Casimir bounds for Cu₉Cr₆ as a triangle between two hexagons

Sites 1, 3, 5, 7, 9, 11, 13, 14, 15 are Cu²⁺ (s = 1/2); sites 2, 4, 6, 8, 10, 12 are Cr³⁺ (s = 3/2). H = Σ J Sᵢ·Sⱼ over 24 bonds (model values, cm⁻¹):
J = 20 on 1–2, 2–13, 3–4, 4–14, 5–6, 6–15, 7–8, 8–13, 9–10, 10–14, 11–12, 12–15
J = −20 on 1–3, 1–5, 3–5, 7–9, 7–11, 9–11
J = −10 on 1–6, 2–3, 4–5, 7–12, 8–9, 10–11
Bound E₀, the lowest of its 2,097,152 energies, by splitting H into solvable pieces.

Bounds are rounded outwards (lower ones down, upper ones up). Gaps, the slack and its shares come from the printed numbers.

If H is a sum of pieces, E₀ is at least the sum of their lowest eigenvalues. S(A) sums the spins on the sites A, so S(A)² = Σ s(s+1) + 2Σ Sᵢ·Sⱼ. Two such spins of sizes a and b, coupled to c (written a ⊗ b → c), have S(A)·S(B) = [c(c+1) − a(a+1) − b(b+1)]/2. Images are under the 6 symmetries generated by (1 3 5)(2 4 6)(7 9 11)(8 10 12)(13 14 15) and (1 7)(2 8)(3 9)(4 10)(5 11)(6 12).

Minimizing each bond, E₀ ≥ −12×20×(1/2)×(3/2 + 1) − 6×20×(1/2)×(1/2) − 6×10×(1/2)×(3/2) = −375. That would need S₁₃·S(2,8) = −2×1.25 = −2.5, below its minimum −2.

A star is a site with some of its neighbours. A linear program shares the couplings among stars:
  20 S₁₃·S(2,8) ≥ −20×(1/2)×(3 + 1) = −40; likewise S₁₄·S(4,10) and S₁₅·S(6,12)
  20 S₁·S₂ ≥ −20×(1/2)×(3/2 + 1) = −25; likewise S₃·S₄, S₅·S₆, S₇·S₈, S₉·S₁₀ and S₁₁·S₁₂
  −20 S₁·S₃ ≥ −20×(1/2)×(1/2) = −5; likewise S₁·S₅, S₃·S₅, S₇·S₉, S₇·S₁₁ and S₉·S₁₁
  −10 S₁·S₆ ≥ −10×(1/2)×(3/2) = −7.5; likewise S₂·S₃, S₄·S₅, S₇·S₁₂, S₈·S₉ and S₁₀·S₁₁
So E₀ ≥ −3×40 − 6×25 − 6×5 − 6×7.5 = −345. Triangles such as S(1,2,3)² gain nothing. Bicliques such as S(1,3)·S(2,5) gain nothing.

S(A)², S(B)² and S(A)·S(B) commute, so mixed pieces are solvable too, bonded or not:
  −10 S₁·S(5,6) + 10 S(5,6)² is least at 1/2 ⊗ 1 → 3/2: −10×0.5 + 10×2 = 15 [6 images]
  20 S₁₃·S(2,8) ≥ −20×(1/2)×(3 + 1) = −40; likewise S₁₄·S(4,10) and S₁₅·S(6,12)
  −10 S₁·S₃ ≥ −10×(1/2)×(1/2) = −2.5; likewise S₁·S₅, S₃·S₅, S₇·S₉, S₇·S₁₁ and S₉·S₁₁
Pairs in several pieces get their full J: −2×10 = −20 on 1–3 (and pairs equivalent by symmetry). Subtract the squares' s(s+1) terms, 60×0.75 + 60×3.75 = 270. So E₀ ≥ 6×15 − 3×40 − 6×2.5 − 270 = −315.

Any state's mean energy bounds E₀ from above. A collinear state with 2, 3, 6, 8, 9, 12, 14 down frustrates 1–3, 1–6, 3–5, 7–9, 7–12, 9–11 and gives −12×15 − 4×7.5 − 2×5 + 4×5 + 2×7.5 = −185. In a coupled state Sᵢ acts as gᵢS(A) (projection theorem), with g = 1 at first. Joining A to B adds the energy K times the product S(A)·S(B), where K = Σ J gᵢgⱼ over the bonds between them:
  S₁ with S₂, 1/2 ⊗ 3/2 → 1: product (2 − 0.75 − 3.75)/2 = −1.25, K = 20, energy −25; g scales by (0.75 − 1.25)/2 = −1/4 and 5/4.
  S₁₁ with S₁₂, 1/2 ⊗ 3/2 → 1: product (2 − 0.75 − 3.75)/2 = −1.25, K = 20, energy −25; g scales by (0.75 − 1.25)/2 = −1/4 and 5/4.
  S₉ with S₁₀, 1/2 ⊗ 3/2 → 1: product (2 − 0.75 − 3.75)/2 = −1.25, K = 20, energy −25; g scales by (0.75 − 1.25)/2 = −1/4 and 5/4.
  S₃ with S₄, 1/2 ⊗ 3/2 → 1: product (2 − 0.75 − 3.75)/2 = −1.25, K = 20, energy −25; g scales by (0.75 − 1.25)/2 = −1/4 and 5/4.
  S₅ with S₆, 1/2 ⊗ 3/2 → 1: product (2 − 0.75 − 3.75)/2 = −1.25, K = 20, energy −25; g scales by (0.75 − 1.25)/2 = −1/4 and 5/4.
  S(5,6) with S(11,12), 1 ⊗ 1 → 2: product (6 − 2 − 2)/2 = 1, K = 0, energy 0; g scales by 1/2 and 1/2.
  S(5,6,11,12) with S₁₅, 2 ⊗ 1/2 → 3/2: product (3.75 − 6 − 0.75)/2 = −1.5, K = 2×20×(5/8) = 25, energy −37.5; g scales by (6 − 1.5)/3.75 = 6/5 and −1/5.
  S(3,4) with S(9,10), 1 ⊗ 1 → 2: product (6 − 2 − 2)/2 = 1, K = 0, energy 0; g scales by 1/2 and 1/2.
  S(3,4,9,10) with S₁₄, 2 ⊗ 1/2 → 3/2: product (3.75 − 6 − 0.75)/2 = −1.5, K = 2×20×(5/8) = 25, energy −37.5; g scales by (6 − 1.5)/3.75 = 6/5 and −1/5.
  S₇ with S₈, 1/2 ⊗ 3/2 → 1: product (2 − 0.75 − 3.75)/2 = −1.25, K = 20, energy −25; g scales by (0.75 − 1.25)/2 = −1/4 and 5/4.
  S(3,4,9,10,14) with S(5,6,11,12,15), 3/2 ⊗ 3/2 → 1: product (2 − 3.75 − 3.75)/2 = −2.75, K = −2×20×(−3/20)×(−3/20) − 2×10×(−3/20)×(3/4) = 1.35, energy −3.7125; g scales by 1/2 and 1/2.
  S(1,2) with S(7,8), 1 ⊗ 1 → 2: product (6 − 2 − 2)/2 = 1, K = 0, energy 0; g scales by 1/2 and 1/2.
  S(1,2,7,8) with S₁₃, 2 ⊗ 1/2 → 3/2: product (3.75 − 6 − 0.75)/2 = −1.5, K = 2×20×(5/8) = 25, energy −37.5; g scales by (6 − 1.5)/3.75 = 6/5 and −1/5.
  S(1,2,7,8,13) with S(3,4,5,6,9,10,11,12,14,15), 3/2 ⊗ 1 → 1/2: product (0.75 − 3.75 − 2)/2 = −2.5, K = −4×20×(−3/20)×(−3/40) − 2×10×(−3/20)×(3/8) − 2×10×(−3/40)×(3/4) = 1.35, energy −3.375.
So E₀ ≤ −6×25 − 3×37.5 − 3.7125 − 3.375 = −269.5875, with S = 1/2.

method | certified E₀ | relative gap to −276.17
24 bonds | ≥ −375.00 | 36%
+ 93 stars | ≥ −345.00 | 25%
+ 8 triangles | ≥ −345.00 | 25%
+ 6 bicliques | ≥ −345.00 | 25%
15 pieces as above | ≥ −315.00 | 14%
best mixed pieces found on pairs, ≤ 6 connected sites, stars or bicliques (0.2 s) | ≥ −314.42 | 14%
SDP, ⟨O†O⟩ ≥ 0 for O linear in the spins (19 moments, <0.1 s) | ≥ −426.25 | 54%
SDP, O quadratic (806 moments, 3 s) | ≥ −278.45 | 0.83%
collinear | ≤ −185.00 | 33%
coupled | ≤ −269.58 | 2.4%
matrix-product state (80 multiplets kept, S = 1/2, 2 s) | ≤ −276.17 | 0

Uncertified ⟨Sᵢ·Sⱼ⟩, averaged over images, in the matrix-product state (coupled state in brackets): −1.21 (−1.25) on 1–2, −0.02 (−0.04) on 1–3, 0.31 (0.20) on 1–6, −0.96 (−0.94) on 2–13. The last split's slack, −276.17 + 315 = 38.83, divides among its pieces by how far their means in that state (from unrounded correlations) exceed their minima:
piece | mean | minimum | share with images
−10 S₁·S(5,6) + 10 S(5,6)² | 18.0 | 15 | 46%
−10 S₁·S₃ | 0.24 | −2.5 | 42%
20 S₁₃·S(2,8) | −38.54 | −40 | 11%
Rounding makes the shares total 99%.